The equation of state of the spinless t–V model on the chain of edge-sharing hexagons

Spinless fermions move on an infinite one-dimensional lattice with sites A, B, C and D in each cell. Each cell's bonds, with the far end's cell offset in brackets, are of two types:
  α (legs): A–B, C–D, B–A(1), D–C(1), with t = 1
  β (rungs): A–C, with t = 1.5
Coordination numbers are 3 for A and C, and 2 for B and D.

  H = Σ_bonds [−t T_ij + V n_i n_j],

with T_ij = c†_i c_j + h.c. and n_i = c†_i c_i. Here V = 1. Let e(n) be the ground-state energy per site at n fermions per site. What do bounds on it prove about the chemical potential, the charge gap at n = 3/4 and phase separation?

Bounds are rounded outwards (lower ones down, upper ones up), and the lines' intercepts down. Percentages come from the printed numbers.

Lower bounds come from Anderson's argument. In a symmetry-averaged state equivalent terms have equal means, so one cell of H − μ Σ n_i has the same mean as any cluster operator h with the same total coefficient for each type of term. That mean is at least the lowest level of h over all particle numbers. The equivalent sites are A ~ C and B ~ D. The coefficients are optimized on the sites A0 B0 C0 D0 A1 C1, and then on A0 B0 C0 D0 A1 B1 C1 D1 A2 B2 C2 A3 C3, in 5 s a point. Sites are named by position, so B1 is site B of cell 1. Upper bounds are from matrix-product states of bond dimension up to 56. The gap between the two is given relative to the energy that the upper bound gains over uncorrelated sites, filled at random.

At n = 3/4, with sites numbered from 1 as listed, the coefficients on six sites, at μ = 4.36, round to
  h = −4(T_12 + T_25 + T_34 + T_46)/4 − 1.5(T_13 + T_56)/2 + 4(n_1 n_2 + n_2 n_5 + n_3 n_4 + n_4 n_6)/4 + (n_1 n_3 + n_5 n_6)/2 − 8.72(n_1 + n_3 + n_5 + n_6)/4 − 8.72(n_2 + n_4)/2.
With 0, 1, 2, … fermions the lowest levels are about 0.00, −5.23, −10.14, −12.28, −13.159, −13.159, −12.44. The proved minimum gives e ≥ [−13.1595 + 4.36 × 3]/4 ≥ −0.0199.

The table's other lower bounds, including all those on 13 sites, come from separate certificates that are not shown. Unless stated otherwise, what follows uses the better lower bound in each row. Each certificate holds at every density, as a line of slope μ below e(n).
n | lower bound, 6 sites | lower bound, 13 sites | upper bound | uncorrelated sites | gap | the better bound's line
1/8 | −0.3608 | −0.3430 | −0.3356 | 0.0195 | 2.1% | −0.044 − 2.392n
1/4 | −0.5679 | −0.5535 | −0.5490 | 0.0781 | 0.72% | −0.294 − 1.038n
3/8 | −0.7124 | −0.6476 | −0.6249 | 0.1758 | 2.8% | −0.5861 − 0.164n
1/2 | −0.7612 | −0.5941 | −0.5685 | 0.3125 | 2.9% | −1.0461 + 0.904n
5/8 | −0.4340 | −0.3881 | −0.3701 | 0.4883 | 2.1% | −1.8906 + 2.404n
3/4 | −0.0199 | −0.0114 | −0.0100 | 0.7031 | 0.20% | −2.6777 + 3.555n
7/8 | 0.5489 | 0.5652 | 0.5711 | 0.9570 | 1.5% | −3.9612 + 5.173n
Exactly, e(0) = 0 and e(1) = 1.25.

Since e is convex, its slopes on either side of n lie between those of any chords to a lower and a higher density. The best chords give:
  n = 1/8: μ ≥ (−0.3430 − 0)/0.125 ≥ −2.75 and μ ≤ (−0.5490 + 0.3430)/0.125 ≤ −1.64
  n = 1/4: μ ≥ (−0.5535 + 0.3356)/0.125 ≥ −1.75 and μ ≤ (−0.6249 + 0.5535)/0.125 ≤ −0.57
  n = 3/8: μ ≥ (−0.6476 + 0.5490)/0.125 ≥ −0.79 and μ ≤ (−0.5685 + 0.6476)/0.125 ≤ 0.64
  n = 1/2: μ ≥ (−0.5941 + 0.6249)/0.125 ≥ 0.24 and μ ≤ (−0.3701 + 0.5941)/0.125 ≤ 1.80
  n = 5/8: μ ≥ (−0.3881 + 0.5685)/0.125 ≥ 1.44 and μ ≤ (−0.0100 + 0.3881)/0.125 ≤ 3.03
  n = 3/4: μ ≥ (−0.0114 + 0.3701)/0.125 ≥ 2.86 and μ ≤ (0.5711 + 0.0114)/0.125 ≤ 4.66
  n = 7/8: μ ≥ (0.5652 + 0.0100)/0.125 ≥ 4.60 and μ ≤ (1.25 − 0.5652)/0.125 ≤ 5.48
The charge gap at n = 3/4, the jump of the slope, is at most 4.66 − 2.86 = 1.8. Chords cannot show that it is positive.

If two densities coexist, e is linear between them. That rules out these pairs, and any that enclose them:
  0 and 1/4: mixed with weights 1/2 and 1/2, they have energy at least −0.2768, but e(1/8) ≤ −0.3356;
  1/8 and 3/8: mixed with weights 1/2 and 1/2, they have energy at least −0.4953, but e(1/4) ≤ −0.5490;
  1/4 and 1/2: mixed with weights 1/2 and 1/2, they have energy at least −0.5738, but e(3/8) ≤ −0.6249;
  3/8 and 5/8: mixed with weights 1/2 and 1/2, they have energy at least −0.5179, but e(1/2) ≤ −0.5685;
  1/2 and 3/4: mixed with weights 1/2 and 1/2, they have energy at least −0.3028, but e(5/8) ≤ −0.3701;
  5/8 and 7/8: mixed with weights 1/2 and 1/2, they have energy at least 0.0885, but e(3/4) ≤ −0.0100;
  3/4 and 1: mixed with weights 1/2 and 1/2, they have energy at least 0.6193, but e(7/8) ≤ 0.5711.

At a given μ the density minimizes e − μn. A line a + sn and a trial value Φ of e − μn then require a + (s − μ)n ≤ Φ.
  At μ = −1 the state with n = 1/4 reaches −0.2990, so n ≥ (−0.2990 + 0.0440)/(−2.392 + 1) ≥ 0.18 and n ≤ (−0.2990 + 0.5861)/(−0.164 + 1) ≤ 0.35.
  At μ = 0.5 the state with n = 1/2 reaches −0.8185, so n ≥ (−0.8185 + 0.5861)/(−0.164 − 0.5) ≥ 0.35 and n ≤ (−0.8185 + 1.8906)/(2.404 − 0.5) ≤ 0.57.
  At μ = 2 the state with n = 5/8 reaches −1.6201, so n ≥ (−1.6201 + 1.0461)/(0.904 − 2) ≥ 0.52 and n ≤ (−1.6201 + 1.8906)/(2.404 − 2) ≤ 0.67.
  At μ = 3.5 the state with n = 3/4 reaches −2.6350, so n ≥ (−2.6350 + 1.8906)/(2.404 − 3.5) ≥ 0.67 and n ≤ (−2.6350 + 2.6777)/(3.555 − 3.5) ≤ 0.78.